Choosing moments to bound the energy of the cation of pyrazole in the extended Hubbard model

The neutral parent is C₃H₄N₂, with the SMILES c1cn[nH]c1. Its five heavy atoms, numbered in that order, have one π orbital each, and the five bonds are 1–2–3–4–5 and 1–5. The Hamiltonian is H = −t Σ hᵢⱼ + Σ εᵢnᵢ + U Σ nᵢ↑nᵢ↓ + V Σ (nᵢ − zᵢ)(nⱼ − zⱼ), where hᵢⱼ = Σσ (c†ᵢσ cⱼσ + h.c.) hops along a bond. Here t = 1, U = 4 and V = 1.5 on the bonds, so energies are in units of t. The site energy εᵢ is −0.5 on nitrogen 3, −3.5 on nitrogen 4, and 0 elsewhere. The core charge zᵢ is 2 on atom 4, and 1 elsewhere.

E₀ is the lowest energy of this finite lattice model with five π electrons. Which of 10 families of constraints raise a lower bound on it most?

Bounds are rounded outwards (lower ones down, upper ones up), and in the table of candidates, shares between 1.5% and 2% are rounded down. Unless stated otherwise, gaps and percentages come from the printed numbers.

The Hückel levels are −4.074, −1.470, −0.811, 0.787 and 1.569, so five free electrons leave an open shell, with one in the orbital at −0.811, at a total of −11.90. With the interaction, the best determinant found gives E₀ ≤ −7.52123, and a numerical eigenvector of spin 1/2 over 100 determinants gives E₀ ≤ −7.95672. Their difference, 0.43549, serves as the correlation energy.

A ground state chosen with total Sᶻ = ½ makes the matrix ⟨A†B⟩ positive semidefinite for A, B in any list of operators, and has ⟨A†(Σnᵢ − 5)⟩ = ⟨A†(Sᶻ − ½)⟩ = 0, so the least ⟨H⟩ under these conditions is a lower bound. The first list has 1, cᵢσ, nᵢ, nᵢ↑nᵢ↓, cᵢ↑cᵢ↓, the spins Sᵢ and their adjoints. There are 145 unknown moments, and the bound is −9.95928. No state has the optimal moments found. They make atom 5 empty, single and double with probabilities p₀ = 0.000, p₁ = 0.995 and p₂ = 0.005, for which Cauchy–Schwarz limits √(⟨h₁₅⟩² + ⟨h₄₅⟩²) to √(8p₁)(√p₀ + √p₂) = 0.20, yet they have √(1.246² + 1.113²) = 1.67.

At atom 1 the equations of motion are
  [c₁↑, H] = −c₂↑ − c₅↑ + 4n₁↓c₁↑ + φc₁↑,
  [n₁↓c₁↑, H] = 4n₁↓c₁↑ + φn₁↓c₁↑ − (n₁↓c₂↑ − S⁻₁c₂↓ + c†₂↓c₁↑c₁↓) − (n₁↓c₅↑ − S⁻₁c₅↓ + c†₅↓c₁↑c₁↓),
where φ = 1.5(n₂ − 1) + 1.5(n₅ − 1) is the potential of the other atoms.
They suggest some of these 10 candidates, each taken together with adjoints, spin-rotated images and i ↔ j:
- Hubbard operators: nᵢ↓cᵢ↑ on the 5 atoms
- bond hops: c†ᵢσ cⱼσ′ on the 5 bonds
- bond pairs: cᵢσ cⱼσ′ on the 5 bonds
- spin-dressed electrons: Sᶻᵢcⱼ↑ + S⁻ᵢcⱼ↓ on the 5 bonds
- charge-dressed electrons: nᵢcⱼ↑ on the 5 bonds
- electron triples: cᵢ↑cᵢ↓cⱼ↑ on the 5 bonds
- spin-dressed Hubbard operators: Sᶻᵢ(nⱼ↓ − ½)cⱼ↑ + S⁻ᵢ(nⱼ↑ − ½)cⱼ↓ on the 5 bonds
- distant charge dressings: nᵢcₖ↑ on the 5 pairs i, k two bonds apart
- distant pair dressings: c†ₖ↓cᵢ↑cᵢ↓ on the 5 pairs i, k two bonds apart
- three-site operators: the spin-½ parts of c†cc, one factor per atom, on the 5 connected triples

Each round tries every candidate left. The table gives the share of the remaining gap that it closes, and the best is kept. A row ends when its family is kept. We stop after six rounds. Figures for sets whose bounds aren't printed use unrounded values.

candidate | round 1 | round 2 | round 3 | round 4 | round 5 | round 6
Hubbard operators | 43% | 3% | 17% | 34%
bond hops | 73%
bond pairs | 32% | 3% | 12% | 17% | 11% | 12%
spin-dressed electrons | <0.1% | 16% | 22%
charge-dressed electrons | 34% | 1.7% | 11% | 34% | 60%
electron triples | 0.4% | 1% | 6% | 6% | 4% | 4%
spin-dressed Hubbard operators | <0.1% | 0% | 0.3% | 8% | 9% | 16%
distant charge dressings | 20% | 1% | 11% | 25% | 45% | 49%
distant pair dressings | 2% | <0.1% | 3% | 7% | 16% | 28%
three-site operators | 0% | 17%

round | added | moments | largest block | seconds for the kept set | E₀ ≥ | gap/correlation energy
1 | bond hops | 385 | 34 | 0.1 | −8.50576 | 126%
2 | three-site operators | 975 | 35 | 0.7 | −8.41270 | 105%
3 | spin-dressed electrons | 1455 | 45 | 2.5 | −8.31130 | 81%
4 | Hubbard operators | 1625 | 50 | 2.8 | −8.18935 | 53%
5 | charge-dressed electrons | 1860 | 60 | 3.7 | −8.04886 | 21%
6 | distant charge dressings | 2085 | 65 | 6.1 | −8.00414 | 11%

The three-site operators work together with the bond hops: they raise the bound by under 0.001 in round 1, but by 0.09306 in round 2. Once the bond hops are in, the gain from Hubbard operators falls from 0.858 to 0.017. Leaving one family out of the final set multiplies its gap by 1.01 (bond hops), 3.0 (three-site operators), 3.3 (spin-dressed electrons), 3.1 (Hubbard operators), 2.7 (charge-dressed electrons) and 1.94 (distant charge dressings).

Here are some uncertified moments of the optima found, beside the trial state's. Some spin correlations are left out.

moment | round 1 | round 2 | round 6 | trial state
⟨n₁⟩ | 0.845 | 0.851 | 0.844 | 0.811
⟨n₂⟩ | 0.808 | 0.816 | 0.835 | 0.909
⟨n₃⟩ | 1.046 | 1.042 | 1.053 | 1.021
⟨n₄⟩ | 1.353 | 1.345 | 1.344 | 1.405
⟨n₅⟩ | 0.948 | 0.945 | 0.924 | 0.853
⟨n₁↑n₁↓⟩ | 0.066 | 0.065 | 0.076 | 0.064
⟨n₂↑n₂↓⟩ | 0.057 | 0.058 | 0.087 | 0.131
⟨n₃↑n₃↓⟩ | 0.156 | 0.149 | 0.182 | 0.163
⟨n₄↑n₄↓⟩ | 0.384 | 0.369 | 0.387 | 0.444
⟨n₅↑n₅↓⟩ | 0.107 | 0.101 | 0.124 | 0.097
⟨h₁₂⟩ | 1.012 | 1.027 | 0.965 | 1.120
⟨h₁₅⟩ | 1.044 | 1.012 | 0.933 | 0.638
⟨h₂₃⟩ | 1.084 | 1.067 | 1.170 | 1.337
⟨h₃₄⟩ | 1.013 | 0.992 | 0.881 | 0.662
⟨h₄₅⟩ | 1.067 | 1.051 | 1.155 | 1.395
⟨S₁·S₂⟩ | – | – | −0.171 | −0.227
⟨S₁·S₅⟩ | – | – | −0.141 | 0.001
⟨S₂·S₃⟩ | – | – | −0.243 | −0.313
⟨S₃·S₄⟩ | – | – | −0.136 | −0.058

The mean occupations per one-electron orbital, each rounded on its own, are:

level | round 1 | round 2 | round 6 | trial state
−4.074 | 1.789 | 1.780 | 1.782 | 1.814
−1.470 | 1.552 | 1.570 | 1.564 | 1.742
−0.811 | 1.435 | 1.375 | 1.352 | 1.155
0.787 | 0.127 | 0.166 | 0.197 | 0.187
1.569 | 0.098 | 0.108 | 0.105 | 0.102

With the multipliers checked in interval arithmetic, the families kept give −8.00414 ≤ E₀ ≤ −7.95672. For other values of V, here is the bracket with the first list and Hubbard operators, and the share of it that one more family closes.

V | 0 | 0.5 | 1 | 2 | 4
E₀ ≤ | −7.366 | −7.518 | −7.709 | −8.547 | −15.085
E₀ ≥ | −7.846 | −8.212 | −8.626 | −9.788 | −16.323
bond hops | 15% | 38% | 49% | 66% | 85%
bond pairs | 0% | 6% | 5% | 2% | 33%
spin-dressed electrons | 63% | 39% | 23% | 3% | 5%
charge-dressed electrons | 24% | 44% | 53% | 65% | 87%
electron triples | 0% | 25% | 17% | 3% | 15%
spin-dressed Hubbard operators | 17% | 11% | 6% | 1% | 2%
distant charge dressings | 7% | 33% | 46% | 64% | 74%
distant pair dressings | 6% | 11% | 10% | 2% | 2%
three-site operators | 14% | 9% | 6% | 1% | 4%